Order of two Bloch levels at Γ in a simple cubic lattice with space group P4̄3n

A particle in the infinite continuum has H = −∇² + V, with

V = 0.8 C₁ − 0.8 C₂ − 1.5 C₃
C₁ = cos 2x + cos 2y + cos 2z
C₂ = cos 2x cos y − cos 2x cos z + cyclic
C₃ = sin 2x sin y sin z + cyclic

Lengths are in units of a/2π and energies of (2πħ/a)²/2m, for a cube of side a. Reciprocal vectors G = (h, j, l) have integer entries, and |G|² = h² + j² + l².

At Bloch vector k = (0, 0, 0), sector A is odd under (x, y, z) → (−z + π, y + π, −x + π) and (−x, −y, z). Sector B is odd under (x + π, z + π, y + π) and (−z + π, −y + π, x + π). Bound their lowest levels, E_A and E_B, and Δ = E_B − E_A. “+ cyclic” adds the two images, under x → y → z → x, of all the terms before it in its sum.

Bounds are rounded outwards (lower ones down, upper ones up), and each term in a sum's upper bound is rounded up. Percentages, and bounds on Δ for this V, come from the printed numbers.

Term by term V ≥ −(0.8×3 + 0.8×6 + 1.5×3) = −11.7, and subdividing the cell proves V ≥ v = −4.42.

Sector A has symmetrized waves of kinetic energy 1, 2, 3, …, of which eleven are needed.

function | kinetic energy t | mean square
f₁ = sin y | 1 | 1/2
f₂ = cos x sin y − sin y cos z | 2 | 1/2
f₃ = sin x cos y sin z | 3 | 1/8
f₄ = cos 2x sin y + sin y cos 2z | 5 | 1/2
f₅ = sin 2x sin z + sin x sin 2z | 5 | 1/2
f₆ = cos 2x sin y cos z − cos x sin y cos 2z | 6 | 1/4
f₇ = cos 2x sin 2y − sin 2y cos 2z | 8 | 1/2
f₈ = sin 2x cos 2y sin z + sin x cos 2y sin 2z | 9 | 1/4
f₉ = sin 3y | 9 | 1/2
f₁₀ = cos x sin 3y − sin 3y cos z | 10 | 1/2
f₁₁ = sin x cos 3y sin z | 11 | 1/8

C₁f₁ = −(1/2) f₁ + f₄ + (1/2) f₉
C₂f₁ = (1/2) f₂ − f₆ + (1/2) f₇ − (1/2) f₁₀
C₃f₁ = (1/2) f₃ + (1/2) f₅ − (1/2) f₈ − (1/2) f₁₁
Vf₁ = −0.4 f₁ − 0.4 f₂ − 0.75 f₃ + 0.8 f₄ − 0.75 f₅ + 0.8 f₆ − 0.4 f₇ + 0.75 f₈ + 0.4 f₉ + 0.4 f₁₀ + 0.75 f₁₁

So f₁ has energy θ = 1 − 0.4 = 0.6, and squared couplings (after normalization) w₂ = 0.4² = 0.16, w₃ = 0.75²/4 = 0.140625, w₄ = 0.8² = 0.64, w₅ = 0.75² = 0.5625, w₆ = 0.8²/2 = 0.32, w₇ = 0.4² = 0.16, w₈ = 0.75²/2 = 0.28125, w₉ = 0.4² = 0.16, w₁₀ = 0.4² = 0.16 and w₁₁ = 0.75²/4 = 0.140625. W = V − v is nonnegative with mean 4.02 in f₁, so Cauchy–Schwarz gives W ≥ |Wf₁⟩⟨Wf₁|/⟨f₁, Wf₁⟩ (Aronszajn). This rank-one term lifts the lowest level of −∇² + v from −3.42 to at least E, for any E between that and the next level, −2.42, at which Σ w/(t + v − E) ≤ 4.02²/(E + 3.42) − 4.02. At E = −2.44 the left side is 0.16/0.02 + 0.140625/1.02 + 1.2025/3.02 + 0.32/4.02 + 0.16/6.02 + 0.44125/7.02 + 0.16/8.02 + 0.140625/9.02 ≤ 8.000 + 0.138 + 0.399 + 0.080 + 0.027 + 0.063 + 0.020 + 0.016 = 8.743 and the right is at least 12.47, so E_A ≥ −2.44. V averages 0 in f₂, so f₁ + u f₂ has energy (0.6 − 0.8 u + 2 u²)/(1 + u²), and u = 0.27 gives E_A ≤ 0.50.

Sector B starts at t = 1, 3, 3, …, of which seven are needed.

function | t | mean square
g₁ = cos x + cos y + cos z | 1 | 3/2
g₂ = sin x sin y sin z | 3 | 1/8
g₃ = cos 2x cos y + cos 2x cos z + cyclic | 5 | 3/2
g₄ = cos 3x + cos 3y + cos 3z | 9 | 3/2
g₅ = sin 2x sin 2y sin z + cyclic | 9 | 3/8
g₆ = cos 3x cos y − cos 3x cos z + cyclic | 10 | 3/2
g₇ = sin 3x sin y sin z + cyclic | 11 | 3/8

C₁g₁ = (1/2) g₁ + g₃ + (1/2) g₄
C₂g₁ = (1/2) g₆
C₃g₁ = (3/2) g₂ + g₅ + (1/2) g₇
Vg₁ = 0.4 g₁ − 2.25 g₂ + 0.8 g₃ + 0.4 g₄ − 1.5 g₅ − 0.4 g₆ − 0.75 g₇

Here θ = 1 + 0.4 = 1.4, and w₂ = 2.25²/12 = 0.421875, w₃ = 0.8² = 0.64, w₄ = 0.4² = 0.16, w₅ = 1.5²/4 = 0.5625, w₆ = 0.4² = 0.16 and w₇ = 0.75²/4 = 0.140625. Now W has mean 4.82, and E = −1.49 lies between −3.42 and −1.42. The sum is 0.421875/0.07 + 0.64/2.07 + 0.7225/6.07 + 0.16/7.07 + 0.140625/8.07 ≤ 6.027 + 0.310 + 0.120 + 0.023 + 0.018 = 6.498, against 4.82²/1.93 − 4.82 ≥ 7.217, so E_B ≥ −1.49. V averages −1.2 in g₂, so g₁ + u g₂ has energy (1.4 − 0.375 u + 0.15 u²)/(1 + (1/12) u²), and u = 2.6 gives E_B ≤ 0.93.

So far −1.99 ≤ Δ ≤ 3.37, which leaves the order open. Now let P project on a sector's n functions of least kinetic energy, listed above or not. Ritz's upper bound ignores the rest. Schur's lower bound keeps the couplings to them, but lowers V to −4.42 among them. Aronszajn's lowers W = V + 4.42 ≥ 0 to WP(PWP)⁻¹PW, and also bounds the second level, which Temple's inequality needs.

sector | n | Ritz (upper) | Schur | Aronszajn | Temple | (upper − best lower)/splitting | time
A | 1 | 0.60 | −2.49 | −2.44 | no bound | 604% | 5 ms
A | 4 | 0.42 | −0.75 | −0.52 | −104.01 | 187% | 5 ms
A | 9 | 0.15 | −0.11 | −0.09 | −1.05 | 48% | 6 ms
A | 22 | 0.013 | −0.002 | −0.001 | −0.110 | 2.8% | 7 ms
A | 54 | 0.00262 | 0.00202 | 0.00204 | −0.00715 | 0.12% | 15 ms
A | 125 | 0.0021185 | 0.0021132 | 0.0021133 | 0.0019727 | 0.0010% | 45 ms
B | 1 | 1.40 | −1.59 | −1.49 | no bound | 575% | 4 ms
B | 3 | 0.93 | −0.40 | −0.18 | −2.26 | 221% | 5 ms
B | 7 | 0.557 | 0.476 | 0.483 | 0.143 | 15% | 5 ms
B | 16 | 0.5086 | 0.5044 | 0.5046 | 0.4657 | 0.80% | 5 ms
B | 39 | 0.505175 | 0.505137 | 0.505138 | 0.504441 | 0.0074% | 9 ms
B | 87 | 0.50514155 | 0.50514151 | 0.50514151 | 0.50514060 | 8.0×10⁻⁶% | 19 ms

Hence 0.50302301 ≤ Δ ≤ 0.50302825, and A is lower. Among all the levels at this k (uncertified), E_A is shared by bands 2 to 4 and E_B is band 8.

First-order perturbation theory gives Δ = 0.8. Second order gives 0.6 − 0.16/1 − 0.140625/2 − 1.2025/4 − 0.32/5 − 0.16/7 − 0.44125/8 − 0.16/9 − 0.140625/10 ≈ −0.105 for A, which is provably too low, by about 21% of |Δ|. For B it gives 1.4 − 0.421875/2 − 0.64/4 − 0.7225/8 − 0.16/9 − 0.140625/10 ≈ 0.907, which is provably too high, by about 80% of |Δ|.

With λV in place of V, the two unrounded second-order sums predict Δ ≈ 0.8 λ + 0.2117 λ².

λ | predicted | certified Δ
−1 | −0.588 | [−0.253, −0.252]
0.25 | 0.213 | [0.205, 0.206]
0.5 | 0.453 | [0.388, 0.389]
1 | 1.01 | [0.503, 0.504]
2 | 2.45 | [0.272, 0.273]
4 | 6.59 | [0.0551, 0.0552]